Delsarte–Yudin and Cohn–Woo three-point bounds for 28 particles on the sphere S⁹ with the Yukawa repulsion exp(−3r)/r

N = 28 classical particles lie on the unit sphere in ℝ¹⁰, and r is the chord between two. The energy E sums exp(−3r)/r over all 378 pairs, and E₀ is its minimum.

Bounds are rounded outwards (lower ones down, upper ones up). The percentages that pairs and triples leave or close come from the printed bounds, and shares of the slack are rounded so that they add up.

Write exp(−3r)/r as f(t), with t = x·y = 1 − r²/2. The zonal polynomials of S⁹ are P₁ = t, P₂ = (10t² − 1)/9, P₃ = (4t³ − t)/3, P₄ = (56t⁴ − 24t² + 1)/33, … By the addition theorem, each structure factor S_k = 1 + (1/14) Σ_pairs P_k(t) is a sum of squares. For h = Σ c_k P_k,
E = 392 c₀ − 14 h(1) + Σ_pairs (f − h) + 14 Σ_(k≥1) c_k S_k,
so E₀ ≥ 392 c₀ − 14 h(1) if h ≤ f and c₁, c₂, … ≥ 0.

Where should h touch f? The uniform moments are ⟨t^j⟩ = 0, 1/10, 0, 1/40, … If S₁ to S_m vanished, a particle's 27 partners would have Σ t^j = 28⟨t^j⟩ − 1 = −1, 9/5, −1, −3/10, … up to j = m. Rule m, the Gauss or Radau quadrature for these sums, puts w partners at each root t of a polynomial. As f's derivatives are nonnegative, its Hermite interpolant there is an h ≤ f. Each has c_k ≥ 0, and proves E₀ ≥ 14 Σ w f. The last column is the rule's own 1 + Σ w P_(m+1)(t), which no real configuration can make negative. All entries are calculated from the unrounded t and w.
m | polynomial | t (w) | f(t) | lower bound | S_(m+1)
1 | 27t + 1 | −1/27 (27) | 0.009230 | 3.489 | −2.0
2 | (t + 1)(65t − 2) | −1 (1.78), 0.031 (25.22) | 0.001239, 0.01102 | 3.923 | −1.0
3 | 85t² + 45t − 4 | −0.607 (4.52), 0.078 (22.48) | 0.002575, 0.01251 | 4.1007 | 1.6
At m = 4, the rule has a root outside (−1, 1). Rule 3 has S₅ = 1.4, S₆ = 0.67, S₇ = 0.91, S₈ = 1.1, S₉ = 1.0, and nothing negative up to k = 16, so by duality those degrees add nothing.

For an explicit h of degree 3, round the nodes to −0.6, −0.6, 0.1, 0.1 (doubled where h is tangent). Calculated unrounded and shown to 6 decimals, f's divided differences are
order 0: 0.002611, 0.002611, 0.013316, 0.013316
order 1: 0.005194, 0.015293, 0.037172
order 2: 0.014427, 0.031256
order 3: 0.024042
h = 0.002611 + 0.005194(t + 0.6) + 0.014427(t + 0.6)² + 0.024042(t + 0.6)²(t − 0.1)
= 0.010055 + 0.028276t + 0.040873t² + 0.024042t³
= 0.014143 + 0.034287 P₁ + 0.036786 P₂ + 0.018032 P₃.
Here f − h = (t + 0.6)²(t − 0.1)² f⁽⁴⁾(ξ)/24 ≥ 0, h(1) = 0.10325 and E₀ ≥ 4.098.

Could real particles follow rule 3? Call its shells A, B. The polynomials ℓ_a = Σ ℓ_ak P_k that are 1 on shell a and 0 on the others are 0.1133 − 1.461 P₁, 0.8867 + 1.461 P₁. Sums of their products would be uniform averages, so a pair in shell c, at t, would carry 28 Σ ℓ_ak ℓ_bk P_k(t)/n_k − ℓ_a(1)δ_bc − ℓ_b(1)δ_ac triangles with the other sides a and b, where n_k = 1, 10 counts harmonics. The table uses the unrounded t and ℓ.
ab on c | Gram determinant | count
AA on A | −0.552 | −0.573
AB on A | 0.314 | 4.092
BB on A | 0.612 | 18.389
AA on B | 0.314 | 0.823
AB on B | 0.612 | 3.697
BB on B | 0.983 | 17.784
The count is negative for AA on A. About one particle, each of its B partners would see others at azimuthal cosines −0.617 (×3.697), 0.072 (×17.784), so (from the unrounded values) their structure factors on S⁸ would start 0, 0, 0.19, 1.53, 1.41, 0.65.

For three distinct particles x, y, z let u = x·y, v = x·z, p = y·z − uv and q = (1 − u²)(1 − v²). The zonal polynomials of the azimuths about x become Q₀ = 1, Q₁ = p, Q₂ = (9p² − q)/8, Q₃ = (11p³ − 3pq)/8, Q₄ = (143p⁴ − 66p²q + 3q²)/80, Q₅ = (39p⁵ − 26p³q + 3pq²)/16, … Averaged over triples, M_k[i, j] = 26⟨u^i v^j Q_k⟩ + ⟨u^(i+j) (1 − u²)^k⟩ is positive semidefinite, by the same addition theorem, and the Gram determinant requires q ≥ p². A semidefinite program adds this up to total degree D, and interval arithmetic verifies its bound.
D | moments | nearest shells t (w) with w > 0.06, uncertified | lower bound | seconds
6 | 22 | −1 (0.2), −0.58 (4.3), 0.01 (7), 0.1 (15.6) | 4.1150 | 0.09
8 | 40 | −0.69 (2.8), −0.26 (3.7), 0.09 (20.2), 0.42 (0.2) | 4.1575 | 0.3
10 | 66 | −1 (0.1), −0.68 (2.4), −0.47 (1.4), −0.03 (11.9), 0.16 (11.1) | 4.1653 | 1.1
12 | 101 | −0.95 (0.1), −0.62 (3.7), −0.15 (0.5), 0.0009 (14.8), 0.18 (7.9) | 4.1673 | 5.2
14 | 146 | −1 (0.1), −0.62 (3.8), 0 (15.4), 0.19 (7.7) | 4.1675 | 5.6
16 | 203 | −1 (0.1), −0.62 (3.8), 0 (15.4), 0.19 (7.7) | no gain | 12

The best of 1000 numerical descents has, numerically, 6 kinds of site (8 + 5 + 5 + 5 + 4 + 1), with t from −0.773 to 0.257. Its verified energy gives 4.1675 ≤ E₀ ≤ 4.1871. Random positions average 6.583, so the correlation energy (the amount that the upper bound saves) is 2.396. Pairs alone leave 3.6% of the correlation energy. Triples close 16.6% of that at D = 6, 65.7% at D = 8, 74.8% at D = 10, 77.1% at D = 12, 77.3% at D = 14 and 77.3% at D = 16, leaving 0.82%.

At D = 8 the gain over pairs (uncertified) falls to 45% without M₀, 25% without M₁ and 64% without M₂. It stays above 95% without any one of q ≥ p², M₃ and M₄. At D = 14, S₁ to S₅ are 0, 0.0032, 0.095, 1.6, 1.2 in the relaxed optimum (where 0 means under 10⁻⁴) and 2.3×10⁻⁵, 0.0030, 0.15, 1.6, 1.2 in the trial. On the trial, the certificate's slack comes from penalized triangles (70%), M₀ (8%), M₂ (8%), M₁ (8%), pairs off the contacts (6%) and smaller terms (under 1%). No pair's slack can exceed the gap, so interval bounds on it show that a ground state has every r ≥ 0.47.